Proving Temple's hypothesis for ¹Σ⁺ and ³Σ⁺ in LiH₂³⁺ (line with spacings R and 3R/2, R = 1.25 bohr)

Two electrons move in the continuum around fixed nuclei: H(1), H(2) and Li lie on a line in that order, with spacings R and 3R/2, where R = 1.25. In atomic units Ĥ = h₁ + h₂ + 1/r₁₂, with h = −∇²/2 − 1/r_H(1) − 1/r_H(2) − 3/r_Li. Energies omit the nuclear repulsion, 1/1.25 + 3/1.875 + 3/3.125 = 3.36. The point group is C∞v, of whose rotations about the z axis only multiples of 45° are used to sort the states. In each of the sectors ¹Σ⁺ (totally symmetric) and ³Σ⁺, the levels are E₀ ≤ E₁ ≤ …, with each multiplet counted once. How much repulsion must a bound on E₁ keep for Temple's inequality to bound E₀?

Bounds are rounded outwards (lower ones and ρ down, upper ones up). Gaps and widths come from the printed numbers, and the gaps are rounded up.

For a normalized ψ of K symmetrized correlated Gaussians, λ = ⟨Ĥ⟩ is an upper bound and r = (Ĥ − λ)ψ is the residual. If λ < ρ ≤ E₁, then (Ĥ − E₀)(Ĥ − ρ) ≥ 0, which gives Temple's E₀ ≥ λ − ‖r‖²/(ρ − λ). Even with half its kinetic energy, h is certified to stay above −10.9. So with T the electrons' kinetic energy and any s > 0, Ĥ + c ≥ (T + s)/2 for c = 21.8 + s/2. Dividing the product by Ĥ + c discounts the residual's short wavelengths, and gives the weighted bound E₀ ≥ λ − μ(ρ + c)/(ρ − λ) for a certified μ ≥ 2⟨r|(T + s)⁻¹|r⟩. Both norms are rounded up far enough to cover the rounding of λ.

The states of h below −0.64 are counted by the eigenvalues above 1 of its Birman–Schwinger kernel. Expanding that in 1950 Sturmians, with a bound on the rest, shows that eigenvalue number 28 is at most 0.977, so there are only 27: 9×σ + 5×π + 3×δ + φ. Gaussian orbitals |i⟩ approximate those, and 2×π + 4×σ more, marked °, allow for correlation. Bounds on their residuals prove h ≥ Σ eᵢ|i⟩⟨i| − 0.64(1 − P), where P projects on all 35. These are the main ones used below, with their radius about the centre of charge, their mean inverse distance from each kind of centre (which shows where they sit) and their e:

orbital | √⟨r²⟩ | ⟨1/r_H(1)⟩ | ⟨1/r_H(2)⟩ | ⟨1/r_Li⟩ | e
1σ | 1.14 | 0.32 | 0.54 | 2.99 | −5.359
2σ | 1.45 | 0.79 | 1.30 | 0.61 | −2.708
3σ | 2.07 | 0.98 | 0.71 | 0.61 | −1.855
4σ | 2.4 | 0.26 | 0.37 | 0.80 | −1.718
5σ | 2.9 | 0.44 | 0.63 | 0.42 | −1.276
6σ | 3.1 | 0.53 | 0.46 | 0.46 | −0.979
10σ° | 2.3 | 0.79 | 0.71 | 1.46 | −0.458
11σ° | 2.9 | 1.47 | 0.63 | 0.61 | −0.303

Without repulsion a configuration has its bare energy, the sum of its e. A state with an electron outside P is only known to lie above −5.359 − 0.64 = −5.999, a ceiling on every bound from these orbitals. Bazley's projection restores part of the repulsion: by Cauchy–Schwarz, 1/r₁₂ is at least the operator that is (Q r₁₂ Q)⁻¹ on a set Q of configurations and 0 elsewhere, so that replacement lowers every level. A bound is set either by an eigenvalue of the matrix inside Q or by something left outside. Q starts from the lowest two configurations. Each later step adds the lowest one outside if that holds the bound down, and otherwise the one that gains most at that step. The first few give a certificate: with their bare energies D on a diagonal and a rounded matrix M ≥ Q r₁₂ Q, completing squares in D + M⁻¹ − x leaves as many negative ones as there are eigenvalues below x. That is done with the exact M⁻¹ and shown rounded, without terms under 0.0005, and rounding M and x can leave it a little below the table's row for the same configurations. The conclusions use each table's last row, and not these short certificates. Each table also shows how far below λ the two bounds on E₀ fall with that ρ, rounded up.

¹Σ⁺ has 13·14/2 (σ⊗σ) + 7·8/2 (π⊗π) + 3·4/2 (δ⊗δ) + 1·2/2 (φ⊗φ) = 126 configurations. With K = 128 (14 s), λ = −9.0061665, ‖r‖² = 0.400, s = 5, c = 24.3 and μ = 2.37×10⁻⁶.

added to Q | its bare energy | ρ set by | ρ | ρ − λ | Temple gap | weighted gap
nothing |  | 1σ 2σ | −8.067 | 0.9391665 | 0.426 | 0.0000410
(1σ)² | −5.359 − 5.359 = −10.718 | 1σ 2σ | −8.067 | 0.9391665 | 0.426 | 0.0000410
1σ 2σ | −5.359 − 2.708 = −8.067 | Q's matrix | −7.576 | 1.4301665 | 0.280 | 0.0000278
1σ 3σ | −5.359 − 1.855 = −7.214 | Q's matrix | −7.555 | 1.4511665 | 0.276 | 0.0000274
1σ 6σ | −5.359 − 0.979 = −6.338 | Q's matrix | −7.553 | 1.4531665 | 0.276 | 0.0000274
1σ 10σ° | −5.359 − 0.458 = −5.817 | Q's matrix | −7.548 | 1.4581665 | 0.275 | 0.0000273
1σ 11σ° | −5.359 − 0.303 = −5.662 | Q's matrix | −7.546 | 1.4601665 | 0.274 | 0.0000272
all 126 |  | Q's matrix | −7.528 | 1.4781665 | 0.271 | 0.0000269

Dropping the repulsion already gives ρ > λ. For the first three, with x = −7.556:

rows of M | rows of M⁻¹, to four decimals | diagonal of D + M⁻¹ − x
0.733  −0.123  −0.076 | 1.3889  0.1038  0.0694 | −1.7731
−0.123  2.071  −0.635 | 0.1038  0.5319  0.1399 | 0.0209
−0.076  −0.635  2.470 | 0.0694  0.1399  0.4430 | 0.7850

The quadratic form is about −1.773(v₁ − 0.059v₂ − 0.039v₃)² + 0.788(v₃ + 0.183v₂)² + 0.0007v₂². Outside Q nothing is below 1σ 4σ at −7.077, so E₁ ≥ −7.556, against the table's −7.555.

³Σ⁺ has 13·12/2 (σ⊗σ) + 7·6/2 (π⊗π) + 3·2/2 (δ⊗δ) = 102 configurations. With K = 256 (54 s), λ = −7.5546445, ‖r‖² = 0.302, s = 5, c = 24.3 and μ = 2.95×10⁻⁶.

added to Q | its bare energy | ρ set by | ρ | ρ − λ | Temple gap | weighted gap
nothing |  | 1σ 3σ | −7.214 | 0.3406445 | 0.887 | 0.0001480
1σ 2σ | −5.359 − 2.708 = −8.067 | 1σ 3σ | −7.214 | 0.3406445 | 0.887 | 0.0001480
1σ 3σ | −5.359 − 1.855 = −7.214 | 1σ 4σ | −7.077 | 0.4776445 | 0.633 | 0.0001064
1σ 4σ | −5.359 − 1.718 = −7.077 | Q's matrix | −6.776 | 0.7786445 | 0.388 | 0.0000664
1σ 6σ | −5.359 − 0.979 = −6.338 | Q's matrix | −6.761 | 0.7936445 | 0.381 | 0.0000652
1σ 10σ° | −5.359 − 0.458 = −5.817 | Q's matrix | −6.753 | 0.8016445 | 0.377 | 0.0000646
1σ 11σ° | −5.359 − 0.303 = −5.662 | Q's matrix | −6.750 | 0.8046445 | 0.376 | 0.0000644
all 102 |  | Q's matrix | −6.731 | 0.8236445 | 0.367 | 0.0000630

Dropping the repulsion already gives ρ > λ. For the first three, with x = −6.776:

rows of M | rows of M⁻¹, to four decimals | diagonal of D + M⁻¹ − x
2.116  −0.587  −0.022 | 0.5055  0.1182  0.0132 | −0.7855
−0.587  2.524  −0.119 | 0.1182  0.4250  0.0280 | −0.0130
−0.022  −0.119  1.902 | 0.0132  0.0280  0.5277 | 0.2267

The quadratic form is about −0.785(v₁ − 0.150v₂ − 0.017v₃)² + 0.227(v₃ + 0.132v₂)² + 0.0008v₂². Outside Q nothing is below 1σ 5σ at −6.635, so E₁ ≥ −6.776.

Below, E₀ is enclosed by λ and the smallest gap. Separate Ritz calculations bound E₁ from above. The width of E₀'s enclosure is given relative to the ionization energy (the ion's ground energy, from a separate trial function, less this level's upper bound: −5.358 + 9.006 = 3.648 for ¹Σ⁺, −5.358 + 7.554 = 2.196 for ³Σ⁺).

sector | leading configurations of E₀ → E₁ (uncertified) | E₀ | width | E₁ | E₁ − E₀
¹Σ⁺ | (1σ)² (96%) → 1σ 2σ (92%) | [−9.0061934, −9.0061665] | 0.00074% | [−7.528, −7.513] | [1.478, 1.494]
³Σ⁺ | 1σ 2σ (96%) → 1σ 3σ (89%) | [−7.5547075, −7.5546445] | 0.0029% | [−6.731, −6.716] | [0.823, 0.839]

The second Ritz value of ψ's Gaussians, −7.503 in ¹Σ⁺, is above E₁ and would be a false ρ. The lowest triplet is ³Σ⁺, as the same methods give ³Π ≥ −6.673, ³Δ ≥ −6.102 and at least −5.999 in every other sector.